Exactly solvable pieces for the SU(3) Heisenberg model on the simplex-decorated kagome lattice, J = (1, 1, 1, 1)

SU(3) spins, each with three colours, sit on the infinite kagome lattice with every site replaced by a fully connected group of sites, one for each of its bonds. Its 2D cell has twelve sites (A1 to A12), and A6(−1,1) is A6 shifted by (−1,1) cells. Each cell's 24 bonds form four symmetry classes:
class 1, J₁ = 1: A1–A3, A2–A5, A4–A8, A6–A12, A7–A10, A9–A11 (making dimers)
class 2, J₂ = 1: A1–A5, A2–A3, A4–A6, A7–A9, A8–A12, A10–A11 (making dimers)
class 3, J₃ = 1: A1–A2, A3–A5, A4–A12, A6–A8, A7–A11, A9–A10 (making dimers)
class 4, J₄ = 1: A1–A7, A2–A6(−1,1), A3–A4, A5–A9(0,1), A8–A10, A11–A12(−1,0) (making dimers)
H = Σ J Pᵢⱼ counts each bond once, and Pᵢⱼ swaps two sites' colours. Bound the ground-state energy per site, e.

Decimal bounds are rounded outwards (lower ones down, upper ones up). Gaps and percentages come from the printed numbers.

Let pₖ be the mean of ⟨P⟩ over class k. The classes have 1/2, 1/2, 1/2 and 1/2 bonds per site, so e = (1/2)p₁ + (1/2)p₂ + (1/2)p₃ + (1/2)p₄. An operator inequality on a small piece, averaged over its symmetry copies, constrains p₁, p₂, p₃ and p₄ in any state. Minimizing e under such constraints gives a lower bound. A piece's sites are numbered as listed. The sum C of all swaps within a set equals Σ (column − row) over the boxes of its Young diagram, which has at most three rows, and subsets' diagrams combine by the Littlewood–Richardson rule. Diagrams are given by row lengths, in the order of the C terms.

Single bonds allow −1 ≤ p₁, p₂, p₃, p₄ ≤ 1, so e ≥ −2, with the optimum p = (−1, −1, −1, −1).

Stars.
(a) On the four-arm star {A1, A2, A3, A5, A7}, P₁₂+P₁₃+P₁₄+P₁₅ = C(1…5) − C(2…5) has minimum −2, at [2,2,1] [2,2] (C = −2, 0) and [3,1,1] [3,1] (C = 0, 2), and next −1, at [4,1] [4] (C = 5, 6). Its bonds 1–3 (class 1), 1–4 (class 2), 1–2 (class 3) and 1–5 (class 4) give p₁ + p₂ + p₃ + p₄ ≥ −2, which the last optimum's −4 violates.
By (a), e = (1/2)(p₁ + p₂ + p₃ + p₄) ≥ −1, now at p = (0, −1, 0, −1).

Simplices.
(b) On the tetrahedron {A1, A2, A3, A5}, P₁₂+P₁₃+P₁₄+P₂₃+P₂₄+P₃₄ = C(1…4) has minimum −2, at [2,1,1], and next 0, at [2,2]. Its bonds 1–3, 2–4 (class 1), 1–4, 2–3 (class 2) and 1–2, 3–4 (class 3) give 2p₁ + 2p₂ + 2p₃ ≥ −2, which the last optimum's −2 just meets.
They gain nothing, as p = (0, −1, 0, −1) still satisfies the one inequality kept for these pieces.

Complete multipartite pieces.
(c) On the square {A1, A2, A3, A5} (opposite corners first), P₁₃+P₁₄+P₂₃+P₂₄ = C(1…4) − C(3,4) − C(1,2) has minimum −2, at [2,1,1] [2] [1,1] (C = −2, 1, −1) and [2,2] [2] [2] (C = 0, 1, 1), up to swapping like groups of sites, and next 0, for example at [2,1,1] [1,1] [1,1] (C = −2, −1, −1). Its bonds 1–3, 2–4 (class 1) and 1–4, 2–3 (class 2) give 2p₁ + 2p₂ ≥ −2, which the last optimum's −2 just meets.
They gain nothing, as p = (0, −1, 0, −1) still satisfies all 3 inequalities kept for these pieces. The others are 2p₂ + 2p₃ ≥ −2, from equal weights on the square {A1, A3, A2, A5} (opposite corners first); and 2p₁ + 2p₃ ≥ −2, from equal weights on the square {A1, A5, A2, A3} (opposite corners first).

Pieces with weighted inner bonds.
(d) On the 5-site piece {A1, A7, A2, A3, A5}, 3(P₁₂+P₁₃+P₁₄+P₁₅) + 2(P₃₄+P₃₅+P₄₅) = 3C(1…5) − 3C(2…5) + 2C(3…5) has minimum −6, at [2,2,1] [2,1,1] [1³] (C = −2, −2, −3), [2,2,1] [2,2] [2,1] (C = −2, 0, 0) and [3,1,1] [3,1] [2,1] (C = 0, 2, 0), and next 0. Its bonds 1–4, 3–5 (class 1), 1–5, 3–4 (class 2), 1–3, 4–5 (class 3) and 1–2 (class 4), counted with their weights, give 5p₁ + 5p₂ + 5p₃ + 3p₄ ≥ −6, which the last optimum's −8 violates.
By p₄ ≥ −1 and (d), e = (1/5)p₄ + (1/10)(5p₁ + 5p₂ + 5p₃ + 3p₄) ≥ −1/5 − 3/5 = −4/5, now at p = (0, −1, 2/5, −1).

Trial states give upper bounds.
A group of n sites, antisymmetrized in n colours, has P = −1 inside. Between groups of n and m sites with s colours in common, ⟨P⟩ = s/(nm).
Colour {A1, A3} with 1,2, {A2, A5} with 1,3, {A4, A12} with 1,3, {A6, A8} with 1,2, {A7, A10} with 1,3 and {A9, A11} with 1,2, and repeat in every cell. Then p₁ = (4 × (−1) + 2 × 1/4)/6 = −7/12, p₂ = 1/4, p₃ = (2 × (−1) + 4 × 1/4)/6 = −1/6 and p₄ = 1/4, so e ≤ −1/8 = −0.125.
Colour {A1, A7, A11} with 1,2,3, {A2, A3, A6(−1,1)} with 1,2,3, {A4, A8, A12} with 1,2,3 and {A5, A9(0,1), A10(0,1)} with 1,2,3, and repeat in every cell. Then p₁ = (−1 + 5 × 1/3)/6 = 1/9, p₂ = (2 × (−1) + 4 × 1/3)/6 = −1/9, p₃ = (3 × (−1) + 3 × 1/3)/6 = −1/3 and p₄ = (3 × (−1) + 3 × 1/3)/6 = −1/3, so e ≤ −1/3 < −0.3333.
Random colours have e = 2/3, and the second state gains 1 on that.

Each row keeps the pieces above it, except in the last column. Gaps run from the exact fractions above to the −1/3 of the second state, relative to that gain.
pieces added | inequalities kept for these pieces (the strongest for each left side) | e ≥ | gap | e ≥ from these and single bonds
single bonds | 8 | −2.0000 | 167% | −2.0000
stars | 11 | −1.0000 | 67% | −1.0000
simplices | 1 | −1.0000 | 67% | −1.0000
complete multipartite pieces | 3 | −1.0000 | 67% | −1.2500
pieces with weighted inner bonds | 19 | −0.8000 | 47% | −0.8000
The last column also rests on:
  for simplices, e = (1/2)p₄ + (1/4)(2p₁ + 2p₂ + 2p₃) ≥ −1/2 − 1/2 = −1
  for complete multipartite pieces, e = (1/2)p₄ + (1/8)(2p₁ + 2p₂) + (1/8)(2p₂ + 2p₃) + (1/8)(2p₁ + 2p₃) ≥ −1/2 − 1/4 − 1/4 − 1/4 = −5/4
Of the inequalities kept in all rows together, 28 aren't printed above, as no bound in the table needs them.

So −0.8000 ≤ e ≤ −0.3333. The second state leaves slack 2/3 in p₄ ≥ −1 and 10/3 in (d). Multiplied by 1/5 and 1/10, that is 29% and 71% of the gap of 7/15. With e ≤ −1/3, single bonds and the lettered inequalities force p₄ ≤ 0.334.

Varying J₂ alone also uses:
  p₁ + p₃ + p₄ ≥ −2, from equal weights on the three-arm star {A1, A2, A3, A7}
The bound is then a broken line:
J₂ | optimal p | e ≥
0 to 1 | (−1, 2/5, 0, −1) | −1 + (1/5)J₂
1 to 2 | (0, −1, 2/5, −1) | −3/10 − (1/2)J₂